Proving Temple's hypothesis for ¹A′, ³A′ and ³A″ in BeHeH⁵⁺ (isosceles triangle with apex angle 90°, R = 1 bohr)

Two electrons move in the continuum around fixed nuclei: Be and He are each a distance R from H, at an angle of 90°, where R = 1. In atomic units Ĥ = h₁ + h₂ + 1/r₁₂, with h = −∇²/2 − 4/r_Be − 1/r_H − 2/r_He. Energies omit the nuclear repulsion, 2/1 + 4/1 + 8/1.4142 ≈ 11.657. The point group is Cs, with Be at (0.52, 0, 0), H at (−0.32, −0.55, 0) and He at (−0.87, 0.28, 0). In each of the sectors ¹A′ (totally symmetric), ³A′ and ³A″ (transforming like z), the levels are E₀ ≤ E₁ ≤ …, with each multiplet counted once. How much repulsion must a bound on E₁ keep for Temple's inequality to bound E₀?

Bounds are rounded outwards (lower ones and ρ down, upper ones up). Gaps and widths come from the printed numbers, and the gaps are rounded up.

For a normalized ψ of K symmetrized correlated Gaussians, λ = ⟨Ĥ⟩ is an upper bound and r = (Ĥ − λ)ψ is the residual. If λ < ρ ≤ E₁, then (Ĥ − E₀)(Ĥ − ρ) ≥ 0, which gives Temple's E₀ ≥ λ − ‖r‖²/(ρ − λ). Even with half its kinetic energy, h is certified to stay above −19.9. So with T the electrons' kinetic energy and any s > 0, Ĥ + c ≥ (T + s)/2 for c = 39.8 + s/2. Dividing the product by Ĥ + c discounts the residual's short wavelengths, and gives the weighted bound E₀ ≥ λ − μ(ρ + c)/(ρ − λ) for a certified μ ≥ 2⟨r|(T + s)⁻¹|r⟩. Both norms are rounded up far enough to cover the rounding of λ.

The states of h below −1.21 are counted by the eigenvalues above 1 of its Birman–Schwinger kernel. Expanding that in 1950 Sturmians, with a bound on the rest, shows that eigenvalue number 30 is at most 0.969, so there are only 29: 19×a′ + 10×a″. Gaussian orbitals |i⟩ approximate those, and 7×a′ + 3×a″ more, marked °, allow for correlation. Bounds on their residuals prove h ≥ Σ eᵢ|i⟩⟨i| − 1.21(1 − P), where P projects on all 39. These are the main ones used below, with their radius about the centre of charge, their mean inverse distance from each kind of centre (which shows where they sit) and their e:

orbital | √⟨r²⟩ | ⟨1/r_Be⟩ | ⟨1/r_H⟩ | ⟨1/r_He⟩ | e
1a′ | 0.649 | 3.96 | 1.04 | 0.73 | −10.452
2a′ | 0.964 | 1.02 | 1.33 | 1.91 | −6.015
3a′ | 1.11 | 1.06 | 1.36 | 0.95 | −4.464
1a″ | 1.17 | 1.09 | 0.88 | 0.74 | −4.113
4a′ | 1.6 | 1.09 | 0.69 | 0.57 | −3.561
5a′ | 1.3 | 1.06 | 0.81 | 1.15 | −3.433
6a′ | 1.6 | 0.77 | 0.86 | 0.77 | −2.813
2a″ | 1.7 | 0.72 | 0.68 | 0.76 | −2.686
7a′ | 2.1 | 0.60 | 0.62 | 0.72 | −2.572
3a″ | 1.9 | 0.62 | 0.64 | 0.56 | −2.362
9a′ | 2.4 | 0.56 | 0.60 | 0.49 | −2.173
4a″ | 2.5 | 0.56 | 0.50 | 0.44 | −2.085
11a′ | 2.8 | 0.51 | 0.45 | 0.57 | −1.772
7a″ | 3.3 | 0.41 | 0.39 | 0.42 | −1.501
19a′ | 4.2 | 0.34 | 0.36 | 0.31 | −1.290
11a″° | 1.9 | 1.06 | 0.85 | 0.96 | −0.406
25a′° | 2.0 | 1.57 | 1.06 | 0.80 | −0.083
26a′° | 1.5 | 3.08 | 1.05 | 1.26 | 0.139

Without repulsion a configuration has its bare energy, the sum of its e. A state with an electron outside P is only known to lie above −10.452 − 1.21 = −11.662, a ceiling on every bound from these orbitals. Bazley's projection restores part of the repulsion: by Cauchy–Schwarz, 1/r₁₂ is at least the operator that is (Q r₁₂ Q)⁻¹ on a set Q of configurations and 0 elsewhere, so that replacement lowers every level. A bound is set either by an eigenvalue of the matrix inside Q or by something left outside. Q starts from the lowest two configurations. Each later step adds the lowest one outside if that holds the bound down, and otherwise the one that gains most at that step. The first few give a certificate: with their bare energies D on a diagonal and a rounded matrix M ≥ Q r₁₂ Q, completing squares in D + M⁻¹ − x leaves as many negative ones as there are eigenvalues below x. That is done with the exact M⁻¹ and shown rounded, without terms under 0.0005, and rounding M and x can leave it a little below the table's row for the same configurations. The conclusions use each table's last row, and not these short certificates. Each table also shows how far below λ the two bounds on E₀ fall with that ρ, rounded up.

¹A′ has 26·27/2 (a′⊗a′) + 13·14/2 (a″⊗a″) = 442 configurations. With K = 256 (60 s), λ = −18.5913720, ‖r‖² = 1.04, s = 10, c = 44.8 and μ = 2.88×10⁻⁶.

added to Q | its bare energy | ρ set by | ρ | ρ − λ | Temple gap | weighted gap
nothing |  | 1a′ 2a′ | −16.467 | 2.1243720 | 0.490 | 0.0000385
(1a′)² | −10.452 − 10.452 = −20.904 | 1a′ 2a′ | −16.467 | 2.1243720 | 0.490 | 0.0000385
1a′ 2a′ | −10.452 − 6.015 = −16.467 | Q's matrix | −15.648 | 2.9433720 | 0.354 | 0.0000286
1a′ 5a′ | −10.452 − 3.433 = −13.885 | Q's matrix | −15.622 | 2.9693720 | 0.351 | 0.0000283
1a′ 26a′° | −10.452 + 0.139 = −10.313 | Q's matrix | −15.612 | 2.9793720 | 0.350 | 0.0000283
1a′ 7a′ | −10.452 − 2.572 = −13.024 | Q's matrix | −15.600 | 2.9913720 | 0.348 | 0.0000282
1a′ 11a′ | −10.452 − 1.772 = −12.224 | Q's matrix | −15.594 | 2.9973720 | 0.347 | 0.0000281
all 442 |  | Q's matrix | −15.524 | 3.0673720 | 0.340 | 0.0000275

Dropping the repulsion already gives ρ > λ. For the first three, with x = −15.623:

rows of M | rows of M⁻¹, to four decimals | diagonal of D + M⁻¹ − x
0.555  −0.121  −0.088 | 1.8719  0.2092  0.1545 | −3.4091
−0.121  1.262  −0.243 | 0.2092  0.8433  0.1601 | −0.0007
−0.088  −0.243  1.395 | 0.1545  0.1601  0.7545 | 2.4925

The quadratic form is about −3.409(v₁ − 0.061v₂ − 0.045v₃)² + 2.499(v₃ + 0.068v₂)² + 0.0006v₂². Outside Q nothing is below 1a′ 3a′ at −14.916, so E₁ ≥ −15.623, against the table's −15.622.

³A′ has 26·25/2 (a′⊗a′) + 13·12/2 (a″⊗a″) = 403 configurations. With K = 256 (59 s), λ = −15.630478, ‖r‖² = 1.01, s = 10, c = 44.8 and μ = 1.31×10⁻⁵.

added to Q | its bare energy | ρ set by | ρ | ρ − λ | Temple gap | weighted gap
nothing |  | 1a′ 3a′ | −14.916 | 0.714478 | 1.42 | 0.000548
1a′ 2a′ | −10.452 − 6.015 = −16.467 | 1a′ 3a′ | −14.916 | 0.714478 | 1.42 | 0.000548
1a′ 3a′ | −10.452 − 4.464 = −14.916 | Q's matrix | −14.103 | 1.527478 | 0.662 | 0.000264
1a′ 9a′ | −10.452 − 2.173 = −12.625 | Q's matrix | −14.087 | 1.543478 | 0.655 | 0.000261
1a′ 25a′° | −10.452 − 0.083 = −10.535 | Q's matrix | −14.080 | 1.550478 | 0.652 | 0.000260
1a′ 19a′ | −10.452 − 1.290 = −11.742 | Q's matrix | −14.071 | 1.559478 | 0.648 | 0.000259
1a′ 6a′ | −10.452 − 2.813 = −13.265 | Q's matrix | −14.063 | 1.567478 | 0.645 | 0.000257
all 403 |  | Q's matrix | −14.017 | 1.613478 | 0.626 | 0.000250

Dropping the repulsion already gives ρ > λ. For the first three, with x = −14.088:

rows of M | rows of M⁻¹, to four decimals | diagonal of D + M⁻¹ − x
1.325  −0.087  0.008 | 0.7582  0.0540  0.0036 | −1.6208
−0.087  1.239  −0.268 | 0.0540  0.8316  0.0957 | 0.0036
0.008  −0.268  2.324 | 0.0036  0.0957  0.4413 | 1.9043

The quadratic form is about 1.904(v₃ + 0.002v₁ + 0.050v₂)² − 1.621(v₁ − 0.033v₂)² + 0.0006v₂². Outside Q nothing is below 1a′ 4a′ at −14.013, so E₁ ≥ −14.088, against the table's −14.087.

³A″ has 26·13 (a′⊗a″) = 338 configurations. With K = 256 (86 s), λ = −13.637062, ‖r‖² = 0.886, s = 10, c = 44.8 and μ = 2.63×10⁻⁵.

added to Q | its bare energy | ρ set by | ρ | ρ − λ | Temple gap | weighted gap
nothing |  | 1a′ 2a″ | −13.138 | 0.499062 | 1.78 | 0.001669
1a′ 1a″ | −10.452 − 4.113 = −14.565 | 1a′ 2a″ | −13.138 | 0.499062 | 1.78 | 0.001669
1a′ 2a″ | −10.452 − 2.686 = −13.138 | 1a′ 3a″ | −12.814 | 0.823062 | 1.08 | 0.001023
1a′ 3a″ | −10.452 − 2.362 = −12.814 | Q's matrix | −12.549 | 1.088062 | 0.815 | 0.000780
1a′ 7a″ | −10.452 − 1.501 = −11.953 | 1a′ 4a″ | −12.537 | 1.100062 | 0.806 | 0.000772
1a′ 4a″ | −10.452 − 2.085 = −12.537 | Q's matrix | −12.537 | 1.100062 | 0.806 | 0.000772
1a′ 11a″° | −10.452 − 0.406 = −10.858 | Q's matrix | −12.522 | 1.115062 | 0.795 | 0.000762
all 338 |  | Q's matrix | −12.496 | 1.141062 | 0.777 | 0.000745

Dropping the repulsion already gives ρ > λ. For the first three, with x = −12.551:

rows of M | rows of M⁻¹, to four decimals | diagonal of D + M⁻¹ − x
1.215  −0.209  −0.009 | 0.8403  0.0998  0.0049 | −1.1737
−0.209  1.760  −0.016 | 0.0998  0.5801  0.0054 | −0.0069
−0.009  −0.016  1.869 | 0.0049  0.0054  0.5351 | 0.2721

The quadratic form is about −1.174(v₁ − 0.085v₂ − 0.004v₃)² + 0.272(v₃ + 0.022v₂)² + 0.0014v₂². Outside Q nothing is below 1a′ 4a″ at −12.537, so E₁ ≥ −12.551, against the table's −12.549.

Below, E₀ is enclosed by λ and the smallest gap. Separate Ritz calculations bound E₁ from above. The width of E₀'s enclosure is given relative to the ionization energy (the ion's ground energy, from a separate trial function, less this level's upper bound: −10.450 + 18.591 = 8.141 for ¹A′, −10.450 + 15.630 = 5.180 for ³A′, −10.450 + 13.637 = 3.187 for ³A″).

sector | leading configurations of E₀ → E₁ (uncertified) | E₀ | width | E₁ | E₁ − E₀
¹A′ | (1a′)² (97%) → 1a′ 2a′ (96%) | [−18.5913995, −18.5913720] | 0.00034% | [−15.524, −15.484] | [3.067, 3.108]
³A′ | 1a′ 2a′ (99%) → 1a′ 3a′ (98%) | [−15.630728, −15.630478] | 0.0048% | [−14.017, −13.998] | [1.613, 1.633]
³A″ | 1a′ 1a″ (97%) → 1a′ 2a″ (95%) | [−13.637807, −13.637062] | 0.023% | [−12.496, −12.470] | [1.141, 1.168]

The second Ritz value of ψ's Gaussians, −15.480 in ¹A′, −13.940 in ³A′ and −12.465 in ³A″, is above E₁ and would be a false ρ. The lowest triplet is ³A′, as the same methods give ³A″ ≥ −13.637807.